Ising model on the 1/5-depleted square lattice, with J₁, J₁′, J₂′ and J₃′

The infinite 1/5-depleted square lattice consists of the integer points (x, y) with x + 2y not divisible by 5, with metric R² = x² + y². Each site has a spin σ = ±1, and H = Σ J σᵢσⱼ, counting each pair once, with couplings labelled by symmetry class.

class | R² | example | pairs per site
1 | 1 | (1,0) to (2,0) | 1
1′ | 1 | (0,1) to (1,1) | 1/2
2′ | 2 | (1,0) to (2,1), ends share 2 class-1 neighbours | 1/2
3′ | 4 | (−1,0) to (1,0), no site at its midpoint | 1/2

Bound the ground-state energy per site, E₀, for (J₁, J₁′, J₂′, J₃′) = (−4, 4, 3, 2), (4, 3, 1, 1), (−4, −4, 2, 1) and (5, −3, 4, 3).

With spatial averages C = ⟨σᵢσⱼ⟩, the energy per site is E = J₁C₁ + (1/2)J₁′C₁′ + (1/2)J₂′C₂′ + (1/2)J₃′C₃′. An inequality that holds in every state of a small cluster can be averaged over all the cluster's symmetry images. That makes it a linear constraint on these moments in any configuration, periodic or not. Below, a, b, c, … are the values on a cluster's sites, in order, and brackets give the classes of their pairs. Each step adds a constraint that the last optimum violates, and minimizes E again. The steps were picked from a wider search, with the final certificate known.

For (−4, 4, 3, 2), E = −4C₁ + 2C₁′ + (3/2)C₂′ + C₃′. Term by term, E ≥ −17/2 at the moments (C₁, C₁′, C₂′, C₃′) = (1, −1, −1, −1).
On the right triangle a (1,0), b (2,0), c (1,1) [ab, ac in class 1; bc in 2′], ⟨(b+c−a)²⟩ = 3 − 4C₁ + 2C₂′ ≥ 1, as the sum is odd, so L₁ = 1 − 2C₁ + C₂′ ≥ 0. It was −2 at the last optimum; now linear programming gives E ≥ −11/2 at (1, −1, 1, −1).
On the 5-site cluster a (1,0), b (1,1), c (0,1), d (−1,1), e (−1,0) [ab, cd in 1; bc, de in 1′; ea in 3′], one of a = b, b ≠ c, c = d, d ≠ e, e ≠ a must fail. Their failure rates obey 2(1 − C₁)/2 + 2(1 + C₁′)/2 + (1 + C₃′)/2 ≥ 1, or L₂ = 3 − 2C₁ + 2C₁′ + C₃′ ≥ 0. It was −2; now E ≥ −9/2 at (0, −1, −1, −1).
The certificate is E + 9/2 = (3/2)L₁ + (1/2)L₂ + (1 + C₁′) + (1/2)(1 + C₃′), in which no term is negative. From above, a search of periodic cells suggests σ = −1 only where 2x − y ≡ 2, 4 mod 5 (4-site cell). Per cell 2 of 4, 2 of 2, 2 of 2 and 2 of 2 pairs are antiparallel, which matches the optimum, so E₀ = −9/2.
Relative to the ordering energy (a uniformly random configuration’s energy minus this one’s), 9/2, the gap went 89%, 22%, 0, and dropping one constraint reopens it to 44% (L₁) or 22% (L₂). For general couplings the multipliers are J₂′/2 on L₁, (−J₁ − J₂′)/2 on L₂, (2J₁ + J₁′ + 2J₂′)/2 on (1 + C₁′) and (J₁ + J₂′ + J₃′)/2 on (1 + C₃′). Varying J₃′ alone, the proof holds for J₃′ ≥ 1. Below 1 the structure is beaten by σ = −1 only where 3x + y ≡ 1, 2, 8, 9 mod 10 (8-site cell), with moments (1, −1, 1, 1).

For (4, 3, 1, 1), E = 4C₁ + (3/2)C₁′ + (1/2)C₂′ + (1/2)C₃′. With L₁ and L₂, E ≥ −13/2 at (−1, −1, −1, −1).
On the sites of L₁, (a+b+c)² ≥ 1 gives L₃ = 1 + 2C₁ + C₂′ ≥ 0. It was −2; now E ≥ −11/2 at (−1, −1, 1, −1).
On a (0,1), b (−1,1), c (−1,0), d (1,0), e (1,1) [ab, de in 1; bc, ea in 1′; cd in 3′], one of a ≠ b, b ≠ c, c ≠ d, d ≠ e, e ≠ a must fail. Their failure rates obey 2(1 + C₁)/2 + 2(1 + C₁′)/2 + (1 + C₃′)/2 ≥ 1, or L₄ = 3 + 2C₁ + 2C₁′ + C₃′ ≥ 0. It was −2; now E ≥ −9/2 at (−1, −1, 1, 1).
The certificate is E + 9/2 = (1/2)L₃ + (1/2)L₄ + 2(1 + C₁) + (1/2)(1 + C₁′). Take σ = −1 only where x + y ≡ 0 mod 2 (8-site cell). Per cell 8 of 8, 4 of 4, 0 of 4 and 0 of 4 pairs are antiparallel, which matches the optimum, so E₀ = −9/2.
Relative to the ordering energy, 9/2, the gap went 44%, 22%, 0, and dropping one constraint reopens it to 22% (L₃) or 22% (L₄). The simpler choice of σ = −1 only where 2x − y ≡ 2, 4 mod 5 (4-site cell) has moments (0, −1, −1, −1), so the certificate's nonzero term is 1 + C₁ = 1, and it lies 2·1 = 2 above the lower bound.

For (−4, −4, 2, 1), E = −4C₁ − 2C₁′ + C₂′ + (1/2)C₃′. With L₁ to L₄, E ≥ −11/2 at (1, 1, 1, −1).
On the sites of L₂, one of a = b, b = c, c = d, d = e, e ≠ a must fail. Their failure rates obey 2(1 − C₁)/2 + 2(1 − C₁′)/2 + (1 + C₃′)/2 ≥ 1, or L₅ = 3 − 2C₁ − 2C₁′ + C₃′ ≥ 0. It was −2; now E ≥ −9/2 at (1, 1, 1, 1).
The certificate is E + 9/2 = L₁ + (1/2)L₅ + (1 − C₁) + (1 − C₁′). Take σ = +1 everywhere. Per cell 0 of 4, 0 of 2, 0 of 2 and 0 of 2 pairs are antiparallel, which matches the optimum, so E₀ = −9/2.
Relative to the ordering energy, 9/2, the gap went 22%, 0, and dropping one constraint reopens it to 44% (L₁) or 22% (L₅). For general couplings the multipliers are J₂′/2 on L₁, J₃′/2 on L₅, −J₁ − J₂′ − J₃′ on (1 − C₁) and (−J₁′ − 2J₃′)/2 on (1 − C₁′). Varying J₃′ alone, the proof holds for 0 ≤ J₃′ ≤ 2. Above 2 the structure is beaten by σ = −1 only where 2x − y ≡ 1, 2, 3, 4 mod 10 (8-site cell), with moments (1, 0, 1, −1).

For (5, −3, 4, 3), E = 5C₁ − (3/2)C₁′ + 2C₂′ + (3/2)C₃′. With L₁ to L₅, E ≥ −6 at (−1, 1, 1, −1).
On a (−1,0), b (−1,1), c (0,1), d (1,1), e (1,0) [bc, de in 1; ab, cd in 1′; ea in 3′], one of a = b, b ≠ c, c = d, d ≠ e, e ≠ a must fail. Their failure rates obey 2(1 − C₁′)/2 + 2(1 + C₁)/2 + (1 + C₃′)/2 ≥ 1, or L₆ = 3 + 2C₁ − 2C₁′ + C₃′ ≥ 0. It was −2; now E ≥ −5 at (0, 1, −1, −1).
The certificate is E + 5 = 2L₃ + (1/2)L₆ + (1/2)(1 − C₁′) + (1 + C₃′). Take σ = −1 only where 3x + y ≡ 1, 2, 3, 4 mod 10 (8-site cell). Per cell 4 of 8, 0 of 4, 4 of 4 and 4 of 4 pairs are antiparallel, which matches the optimum, so E₀ = −5.
Relative to the ordering energy, 5, the gap went 20%, 0, and dropping one constraint reopens it to 70% (L₃) or 20% (L₆). As C₁ = (1/2)L₆ − (1 − C₁′) − (1/2)(1 + C₃′), any configuration within ε of E₀ has −2ε ≤ C₁ ≤ ε.

The searches whose results were kept took 0.4 s.